A particle in a polyomino of 19 squares

· · · A B ·
· · C D E F
G H I J K ·
L M · N O P
Q · · R S ·

A to S are unit squares. Bound the lowest eigenvalue λ of the continuum −∇² in the lettered region, with ψ = 0 on its walls. How much does λ rise when one square is removed?

Bounds, including those on each rise, are rounded outwards (lower ones down, upper ones up). Gaps and rises come from the printed bounds.

Enlarging the region lowers λ, so the enclosing 6×5 box gives λ ≥ π²(1/36 + 1/25) ≥ 0.6689. Rounding it into a disc of the same area 19 also lowers it (Faber–Krahn), so λ ≥ 2.4048²π/19 ≥ 0.9562. Along a wall-to-wall chord of length ℓ, the kinetic energy is at least π²/ℓ² per unit probability. Summed over the axis-parallel chords through a point, 1/ℓ² is 1/25 + 1/25 = 2/25 in J and K; 1/25 + 1/16 = 41/400 in D and E; 1/25 + 1/9 = 34/225 in G, N and O; 1/25 + 1/4 = 29/100 in A, B, H, I, R and S; 1/16 + 1/4 = 5/16 in C; 1/9 + 1/4 = 13/36 in L; and no less in F, M, P and Q. So λ ≥ 2π²/25 ≥ 0.7895.

The inscribed 2×5 rectangle ABDEJKNORS gives λ ≤ 29π²/100 ≤ 2.863. A better trial state mixes the normalized ground states of three rectangles, each extended by zero: u₁ on ABDEJKNORS (2×5, level 2.863), u₂ on CDEIJK (3×2, level 3.565) and u₃ on CDEF (4×1, level 10.49). Where they overlap, (∫uᵢuⱼ, ∫∇uᵢ·∇uⱼ) is (0.597, 0.892) for u₁u₂; (0.387, 0.392) for u₁u₃; (0.534, 1.65) for u₂u₃. These are rounded to the safe side, and ψ = 10u₁ + 5u₂ + u₃ has ∫ψ² ≥ 198.78 and ∫|∇ψ|² ≤ 499.455, so λ ≤ 2.513.

Hersch's method gives each shared edge its own number p, and adds p∫ψ² over that edge to the energy on one side and −p∫ψ² on the other, which changes nothing in total. Each square then separates into intervals with these Robin coefficients at their ends (∞ at walls), and λ is at least the lowest square's level. The table gives each interval's two coefficients and its ground state, with rounded constants and coordinates measured within the square, and adds up the exact levels, each rounded down.

square | x ends: ground state | y ends: ground state | level ≥
A | (∞, 0.2): sin(1.69x) | (−1.3, ∞): sinh(0.978(1−y)) | 2.851 − 0.956 = 1.895
B | (−0.2, ∞): sin(1.43(1−x)) | (−1, ∞): (1−y) | 2.050
C | (∞, −1): x | (−0.3, ∞): sin(1.35(1−y)) | 1.829
D | (1, 0.3): cos(1.04x − 0.76) | (−0.1, 1.3): cos(0.868y + 0.11) | 1.089 + 0.752 = 1.841
E | (−0.3, 2.8): sin(0.938(1−x) + 0.32) | (0.2, 1): cos(0.990y − 0.20) | 0.879 + 0.979 = 1.858
F | (−2.8, ∞): sinh(2.78(1−x)) | (∞, ∞): sin(πy) | −7.720 + 9.869 = 2.149
G | (∞, −0.9): sin(0.542x) | (−0.4, ∞): sin(1.26(1−y)) | 0.294 + 1.598 = 1.892
H | (0.9, −1.7): cosh(1.73x + 0.58) | (1.6, ∞): sin(2.20(1−y)) | −3.007 + 4.838 = 1.831
I | (1.7, −1.1): sinh(1.03x + 0.71) | (∞, 0.3): sin(1.74y) | −1.070 + 3.032 = 1.962
J | (1.1, 0.2): cos(1.02x − 0.82) | (0.9, 0.1): cos(0.898y − 0.79) | 1.036 + 0.805 = 1.841
K | (−0.2, ∞): sin(1.43(1−x)) | (0.1, −0.2): cosh(0.352y + 0.29) | 2.050 − 0.125 = 1.925
L | (∞, −1): x | (2.8, 0.4): sin(1.39y + 0.46) | 1.932
M | (1, ∞): sin(2.03(1−x)) | (∞, −1.6): sinh(1.43y) | 4.115 − 2.031 = 2.084
N | (∞, 0.1): sin(1.63x) | (1, −0.9): sinh(0.881y + 1.4) | 2.663 − 0.776 = 1.887
O | (−0.1, 2.8): sin(1.10(1−x) + 0.38) | (1.3, −0.1): cos(0.868y − 0.98) | 1.220 + 0.752 = 1.972
P | (−2.8, ∞): sinh(2.78(1−x)) | (∞, ∞): sin(πy) | −7.720 + 9.869 = 2.149
Q | (∞, ∞): sin(πx) | (∞, −2.8): sinh(2.78y) | 9.869 − 7.720 = 2.149
R | (∞, −0.2): sin(1.43x) | (∞, −1): y | 2.050
S | (0.2, ∞): sin(1.69(1−x)) | (∞, −1.3): sinh(0.978y) | 2.851 − 0.956 = 1.895

Hence λ ≥ 1.829, set by C. Subdividing tightens this. Each row below uses the optimal p on its grid for the lower bound, and Rayleigh–Ritz with piecewise biquadratic functions for the upper one. Graded parts grow as 1:3:5:… from both ends.

parts per side | numbers p | functions | lower | upper | gap/upper | time
1 | 24 | 49 | 1.884 | 2.108 | 11% | 8 ms
2 equal | 124 | 249 | 1.958 | 2.083 | 6.0% | 30 ms
4 equal | 552 | 1105 | 2.012 | 2.073 | 2.9% | 50 ms
8 equal | 2320 | 4641 | 2.041 | 2.069 | 1.4% | 0.2 s
8 graded | 2320 | 4641 | 2.052 | 2.066 | 0.68% | 0.2 s
16 graded | 9504 | 19009 | 2.0615 | 2.0654 | 0.19% | 1.2 s

The certificate's 1.829 closes 79% of the gap between Faber–Krahn's 0.9562 and the upper bound 2.0654.

Removing a square can only raise λ. The same method encloses the new level, here for seven of the squares, favouring the well-occupied ones, beside the (uncertified) probability that each held before. Rises are measured from [2.0615, 2.0654].

removed | probability | lower | upper | rise
B | 2.2% | 2.305 | 2.313 | 11% to 13%
C | 3.5% | 2.481 | 2.489 | 20% to 21%
D | 22% | 3.133 | 3.142 | 51% to 53%
E, which cuts off F | 13% | 2.947 | 2.959 | 42% to 44%
J | 24% | 4.137 | 4.152 | 100% to 102%
K | 13% | 3.473 | 3.491 | 68% to 70%
N | 6.4% | 2.516 | 2.524 | 21% to 23%